Temple's inequality for a sextic potential in four dimensions

(a) A particle in four dimensions has H = −∇² + V with V = r⁶ + r⁴/4 + r² (ħ²/2m = 1). E₀ is its lowest energy. Enclose E₀ from the mean and variance of H in simple states, with a proved bound on the next level.
(b) E₀ is its lowest energy with angular momentum ℓ = 1. The rest is as in (a).
(c) E₀ is its lowest energy with angular momentum ℓ = 2. The rest is as in (a).

Bounds are rounded outwards (lower ones down, upper ones up), and energy variances are rounded up. Gaps and percentages come from the rounded numbers as printed.

(a) The ground state has no node, so work among radial states. Here ∇²ψ = ψ″ + 3ψ′/r, with weight r³.

Let E₁ be the next level in this sector. The harmonic potential V₀ = 9r² has levels eₙ = 3(4n + 4). Since
  V − V₀ + 65/8 = r⁶ + r⁴/4 − 8r² + 65/8 = (r² − 3/2)²(r² + 9/4) + (r² − 7/4)² ≥ 0
min–max gives E₁ ≥ 24 − 65/8 = 127/8.

If E₁ ≥ ρ, then (H − E₀)(H − ρ) ≥ 0, so a state of mean energy η < ρ and variance σ² gives Temple's bounds η − σ²/(ρ − η) ≤ E₀ ≤ η. Take ρ = 127/8.

For ψ = φ = e^(−3r²/2), (H − 12)ψ = (r⁶ + r⁴/4 − 8r²)φ. Averaging over the normalized φ², ⟨rⁿ⁺²⟩/⟨rⁿ⟩ = (n + 4)/6, so ⟨r²⟩ = 2/3, ⟨r⁴⟩ = 2/3, ⟨r⁶⟩ = 8/9, ⟨r⁸⟩ = 40/27, ⟨r¹⁰⟩ = 80/27 and ⟨r¹²⟩ = 560/81. Then
  (ψ, (H − 12)ψ) = ⟨r⁶ + r⁴/4 − 8r²⟩ = 8/9 + 1/6 − 16/3 = −77/18
  ‖(H − 12)ψ‖² = ⟨r¹² + r¹⁰/2 − 255r⁸/16 − 4r⁶ + 64r⁴⟩ = 560/81 + 40/27 − 425/18 − 32/9 + 128/3 = 3871/162
so η = 12 − 77/18 = 139/18 and σ² = 3871/162 − (77/18)² = 1813/324. Thus E₀ ≥ 139/18 − (1813/324)/(127/8 − 139/18) = 74341/10566 > 7.035.

For ψ = (1 + 2r²)φ with φ = e^(−2r²), (H − 7)ψ = (2r⁸ + 3r⁶/2 − 119r⁴/4 + 35r² − 7)φ. Averaging over the normalized φ², ⟨rⁿ⁺²⟩/⟨rⁿ⟩ = (n + 4)/8, so ⟨r²⟩ = 1/2, ⟨r⁴⟩ = 3/8, ⟨r⁶⟩ = 3/8, ⟨r⁸⟩ = 15/32, ⟨r¹⁰⟩ = 45/64, ⟨r¹²⟩ = 315/256, ⟨r¹⁴⟩ = 315/128 and ⟨r¹⁶⟩ = 2835/512. Then
  ‖ψ‖² = ⟨4r⁴ + 4r² + 1⟩ = 3/2 + 2 + 1 = 9/2
  (ψ, (H − 7)ψ) = ⟨4r¹⁰ + 5r⁸ − 58r⁶ + 161r⁴/4 + 21r² − 7⟩ = 45/16 + 75/32 − 87/4 + 483/32 + 21/2 − 7 = 2
  ‖(H − 7)ψ‖² = ⟨4r¹⁶ + 6r¹⁴ − 467r¹²/4 + 203r¹⁰/4 + 15393r⁸/16 − 4207r⁶/2 + 3283r⁴/2 − 490r² + 49⟩ = 2835/128 + 945/64 − 147105/1024 + 9135/256 + 230895/512 − 12621/16 + 9849/16 − 245 + 49 = 10913/1024
so η = 7 + 2/(9/2) = 67/9 and σ² = (10913/1024)/(9/2) − (4/9)² < 2.18. Thus E₀ ≥ 67/9 − 2.18/(127/8 − 67/9) > 7.185.

So 7.185 ≤ E₀ ≤ 7.445, a gap of 3.5% of the zero-point energy. Numerically (uncertified) E₀ ≈ 7.3825. On the same scale the lower bounds 7.035 and 7.185 miss it by 4.7% and 2.7%, and the upper bounds 7.723 and 7.445 by 4.6% and 0.85%. With the numerical E₁ ≈ 19.69 for ρ, the last state would give about 7.2664 (uncertified).

(b) Writing ψ = rYf(r), with Y a spherical harmonic, makes f a radial function in 6 dimensions, with ∇²f = f″ + 5f′/r and weight r⁵.

The harmonic potential V₀ = 9r² has levels eₙ = 3(4n + 6). Since
  V − V₀ + 65/8 = r⁶ + r⁴/4 − 8r² + 65/8 = (r² − 3/2)²(r² + 9/4) + (r² − 7/4)² ≥ 0
min–max gives E₁ ≥ 30 − 65/8 = 175/8.

Take ρ = 175/8.

For f = φ = e^(−3r²/2), (H − 18)f = (r⁶ + r⁴/4 − 8r²)φ. Averaging over the normalized φ², ⟨rⁿ⁺²⟩/⟨rⁿ⟩ = (n + 6)/6, so ⟨r²⟩ = 1, ⟨r⁴⟩ = 4/3, ⟨r⁶⟩ = 20/9, ⟨r⁸⟩ = 40/9, ⟨r¹⁰⟩ = 280/27 and ⟨r¹²⟩ = 2240/81. Then
  (f, (H − 18)f) = ⟨r⁶ + r⁴/4 − 8r²⟩ = 20/9 + 1/3 − 8 = −49/9
  ‖(H − 18)f‖² = ⟨r¹² + r¹⁰/2 − 255r⁸/16 − 4r⁶ + 64r⁴⟩ = 2240/81 + 140/27 − 425/6 − 80/9 + 256/3 = 6229/162
so η = 18 − 49/9 = 113/9 and σ² = 6229/162 − (49/9)² = 1427/162. Thus E₀ ≥ 113/9 − (1427/162)/(175/8 − 113/9) = 70115/6039 > 11.610.

For f = (1 + 4r²/3)φ with φ = e^(−2r²), (H − 12)f = (4r⁸/3 + 4r⁶/3 − 79r⁴/4 + 67r²/3 − 4)φ. Averaging over the normalized φ², ⟨rⁿ⁺²⟩/⟨rⁿ⟩ = (n + 6)/8, so ⟨r²⟩ = 3/4, ⟨r⁴⟩ = 3/4, ⟨r⁶⟩ = 15/16, ⟨r⁸⟩ = 45/32, ⟨r¹⁰⟩ = 315/128, ⟨r¹²⟩ = 315/64, ⟨r¹⁴⟩ = 2835/256 and ⟨r¹⁶⟩ = 14175/512. Then
  ‖f‖² = ⟨16r⁴/9 + 8r²/3 + 1⟩ = 4/3 + 2 + 1 = 13/3
  (f, (H − 12)f) = ⟨16r¹⁰/9 + 28r⁸/9 − 25r⁶ + 361r⁴/36 + 17r² − 4⟩ = 35/8 + 35/8 − 375/16 + 361/48 + 51/4 − 4 = 19/12
  ‖(H − 12)f‖² = ⟨16r¹⁶/9 + 32r¹⁴/9 − 458r¹²/9 + 62r¹⁰/9 + 63209r⁸/144 − 5357r⁶/6 + 5911r⁴/9 − 536r²/3 + 16⟩ = 1575/32 + 315/8 − 8015/32 + 1085/64 + 316045/512 − 26785/32 + 5911/12 − 134 + 16 = 15215/1536
so η = 12 + (19/12)/(13/3) = 643/52 and σ² = (15215/1536)/(13/3) − (19/52)² < 2.16. Thus E₀ ≥ 643/52 − 2.16/(175/8 − 643/52) > 12.138.

So 12.138 ≤ E₀ ≤ 12.366, a gap of 1.9% of the height above the bottom of the well. Numerically (uncertified) E₀ ≈ 12.3034. On the same scale the lower bounds 11.610 and 12.138 miss it by 5.6% and 1.3%, and the upper bounds 12.556 and 12.366 by 2.1% and 0.51%. With the numerical E₁ ≈ 26.57 for ρ, the last state would give about 12.2133 (uncertified).

(c) Writing ψ = r²Yf(r), with Y a spherical harmonic, makes f a radial function in 8 dimensions, with ∇²f = f″ + 7f′/r and weight r⁷.

The harmonic potential V₀ = 9r² has levels eₙ = 3(4n + 8). Since
  V − V₀ + 65/8 = r⁶ + r⁴/4 − 8r² + 65/8 = (r² − 3/2)²(r² + 9/4) + (r² − 7/4)² ≥ 0
min–max gives E₁ ≥ 36 − 65/8 = 223/8.

Take ρ = 223/8.

For f = (1 + r²)φ with φ = e^(−2r²), (H − 18)f = (r⁸ + 5r⁶/4 − 59r⁴/4 + 15r² − 2)φ. Averaging over the normalized φ², ⟨rⁿ⁺²⟩/⟨rⁿ⟩ = (n + 8)/8, so ⟨r²⟩ = 1, ⟨r⁴⟩ = 5/4, ⟨r⁶⟩ = 15/8, ⟨r⁸⟩ = 105/32, ⟨r¹⁰⟩ = 105/16, ⟨r¹²⟩ = 945/64, ⟨r¹⁴⟩ = 4725/128 and ⟨r¹⁶⟩ = 51975/512. Then
  ‖f‖² = ⟨r⁴ + 2r² + 1⟩ = 5/4 + 2 + 1 = 17/4
  (f, (H − 18)f) = ⟨r¹⁰ + 9r⁸/4 − 27r⁶/2 + r⁴/4 + 13r² − 2⟩ = 105/16 + 945/128 − 405/16 + 5/16 + 13 − 2 = −7/128
  ‖(H − 18)f‖² = ⟨r¹⁶ + 5r¹⁴/2 − 447r¹²/16 − 55r¹⁰/8 + 4017r⁸/16 − 895r⁶/2 + 284r⁴ − 60r² + 4⟩ = 51975/512 + 23625/256 − 422415/1024 − 5775/128 + 421785/512 − 13425/16 + 355 − 60 + 4 = 20381/1024
so η = 18 + (−7/128)/(17/4) = 9785/544 and σ² = (20381/1024)/(17/4) − (7/544)² < 4.69. Thus E₀ ≥ 9785/544 − 4.69/(223/8 − 9785/544) > 17.51.

So 17.51 ≤ E₀ ≤ 17.99, a gap of 2.7% of the height above the bottom of the well. Numerically (uncertified) E₀ ≈ 17.890. On the same scale the lower bound misses it by 2.1%, and the upper by 0.56%. With the numerical E₁ ≈ 33.91 for ρ, this state would give about 17.693 (uncertified).